An off-centre donor in a parabolic dot

The confinement has ω_x = 0.5, ω_y = 0.5 and ω_z = 0.5. In effective atomic units and without spin, H = ½p² + 0.125x² + 0.125y² + 0.125(z − 1)² − 1/r. Enclose E, the lowest level with L_z = m = 2, in the 3D continuum.

Bounds, including intermediate ones, are rounded outwards (lower ones down, upper ones up). Gaps and percentages come from the printed numbers.

Expanded, H = H₀ − 1/r with H₀ = ½p² + 0.125ρ² + 0.125z² − 0.25z + 0.125, where ρ² = x² + y². Its transverse frequency is 0.5. Its spectrum in the sector starts at E₀ = 3·0.5 + 0.5·0.5 = 1.75.

Dropping the harmonic terms leaves the Coulomb level n = 3, so E ≥ −1/18. The tangent 0.125ρ² ≥ 0.927 − 1.71875/ρ² turns |m| = 2 into 0.75 and n into 1.75, so dropping the well in z, E ≥ 0.7637. Giving 0.115p² to the attraction puts its level n = 3 at −(1/18)/0.23. Then H₀ − 0.115p² starts at 1.75·√0.77 ≥ 1.5356. Together, E ≥ 1.2940. From above, the trial function r² e^(−λr) with nℓ = 3d has ⟨H⟩ = 0.5λ² − (1/3)λ + 0.125 + 1.75/λ², and λ = 1.5 gives E ≤ 1.5278.

To prove E ≥ ε, show that H − ε has no negative eigenvalue. For a share t of the kinetic energy, write H − ε = [t(p² + λ²)/2 − 1/r] + W. The bracket is diagonal in the Sturmians, which are Coulomb functions with the common exponent λ and ⟨1/r⟩ = 1. Its entries are tλn − 1, with n = radial nodes + ℓ + 1, so only the first few are negative. If W ≥ 0, then W ≥ WP(PWP)⁻¹PW for any projector P (Aronszajn), and with P on a few Sturmians that leaves a finite matrix. For one function φ, with w = ⟨s, Wφ⟩ on each Sturmian s, the determinant changes sign, so that one negative eigenvalue is lifted, if ⟨φ, Wφ⟩ + Σw²/(tλn − 1) < 0. Sturmians left out of a table have w = 0.

Take t = 0.1681, λ = 1.8 and ε = 1.322. Then H₀ − 0.08405p² starts at 1.75·√0.8319 ≥ 1.5961. That is at least ε + tλ²/2 = 1.594322, so W ≥ 0. For the single Sturmian φ with nℓ = 3d,
  Wφ = [4.49226/r − 2.817 + 0.125ρ² + 0.125z² − 0.25z]φ.
The table has each operator's element between s and φ at λ = 1. By scaling, w is their sum with the weights −2.817/1.8 = −1.565, 0.125/1.8³ ≈ 0.021433, 0.125/1.8³ ≈ 0.021433 and −0.25/1.8² ≈ −0.077160, plus 4.49226 for s = φ.
s (nℓ) | overlap | ρ² | z² | z | w | tλn − 1 | w²/(tλn − 1)
3d | 3 | 36 | 6 | 0 | 0.6974 | −0.09226 | −5.272
4d | −√6/2 | −18√6 | −3√6 | 0 | 0.8142 | 0.21032 | 3.152
4f | 0 | 0 | 0 | 2√6 | −0.3780 | 0.21032 | 0.6794
5d | 0 | 36√21/7 | 6√21/7 | 0 | 0.5893 | 0.5129 | 0.6771
5f | 0 | 0 | 0 | −√3 | 0.1336 | 0.5129 | 0.03480
5g | 0 | −30√7/7 | 30√7/7 | 0 | 0 | 0.5129 | 0
6d | 0 | −9√14/7 | −3√14/14 | 0 | −0.1203 | 0.81548 | 0.01775
6g | 0 | 3√70/7 | −3√70/7 | 0 | 0 | 0.81548 | 0
The last column and ⟨φ, Wφ⟩ = 0.6974 add up to −0.014 < 0. That lifts the bracket's only negative entry, so E ≥ 1.322.

Now P takes all Sturmians with n ≤ N. The upper bound is Rayleigh–Ritz's in the same shells, with its own λ, and both are checked in interval arithmetic.
N | functions | λ | t | lower | upper | gap/binding | seconds, given λ
3 | 1 | 1.6 | 0.1924 | 1.325 | 1.53 | 0.49 | 0.02
4 | 3 | 2.1 | 0.1347 | 1.3308 | 1.396 | 0.16 | 0.02
5 | 6 | 2.5 | 0.1037 | 1.3327 | 1.355 | 0.054 | 0.02
7 | 15 | 2.5 | 0.1032 | 1.33474 | 1.3371 | 0.0057 | 0.02
9 | 28 | 2.5 | 0.1031 | 1.335040 | 1.33523 | 4.6e-4 | 0.03
12 | 55 | 3 | 0.07694 | 1.3350926 | 1.3350968 | 1.0e-5 | 0.05
16 | 105 | 3 | 0.076 | 1.335095549 | 1.335095612 | 1.5e-7 | 0.03
The binding energy obeys 0.414904388 ≤ E₀ − E ≤ 0.414904451, and relative gaps use its lower end. The earlier lower bounds fall short of the best upper one by 335% (free atom), 138% (tangent), 9.9% (shared kinetic energy) and 3.2% (one-function projection).

Keeping only the lowest angular momenta, at N = 9 and the same λ, with t searched afresh:
max ℓ | its weight in ψ at N = 16 (uncertified) | lower | upper
2 | 0.8401 | 1.321 | 1.434
3 | 0.1473 | 1.3345 | 1.348
4 | 0.0119 | 1.33502 | 1.3362
5 | 6.1e-4 | 1.335029 | 1.33527
6 | 2.3e-5 | 1.335038 | 1.33523

The best Ritz function's moments (uncertified), with the first trial's in brackets, are ⟨1/r⟩ ≈ 0.434 (0.500), ⟨ρ²⟩ ≈ 5.35 (5.33), ⟨z²⟩ ≈ 1.55 (0.889) and ⟨z⟩ ≈ 0.796 (0).

Other levels, bounded the same way:
sector | level | lower | upper | level − E ≥ | ≤
m = 0 | 1 | −0.16646 | −0.16644 | −1.50156 | −1.50153
m = 1 | 1 | 0.72259 | 0.72260 | −0.61251 | −0.61249

The sector's lowest level of H + gz is concave in g, and its slope is the mean ⟨z⟩. So the chords between lower bounds at ±g and E ≤ 1.335095612 enclose that mean.
g | lower at g | lower at −g | mean ≥ | ≤
0.07 | 1.382695167 | 1.270995199 | 0.67 | 0.92
0.007 | 1.340586540 | 1.329439666 | 0.784 | 0.808
0.0008 | 1.335731423 | 1.334457521 | 0.7947 | 0.7977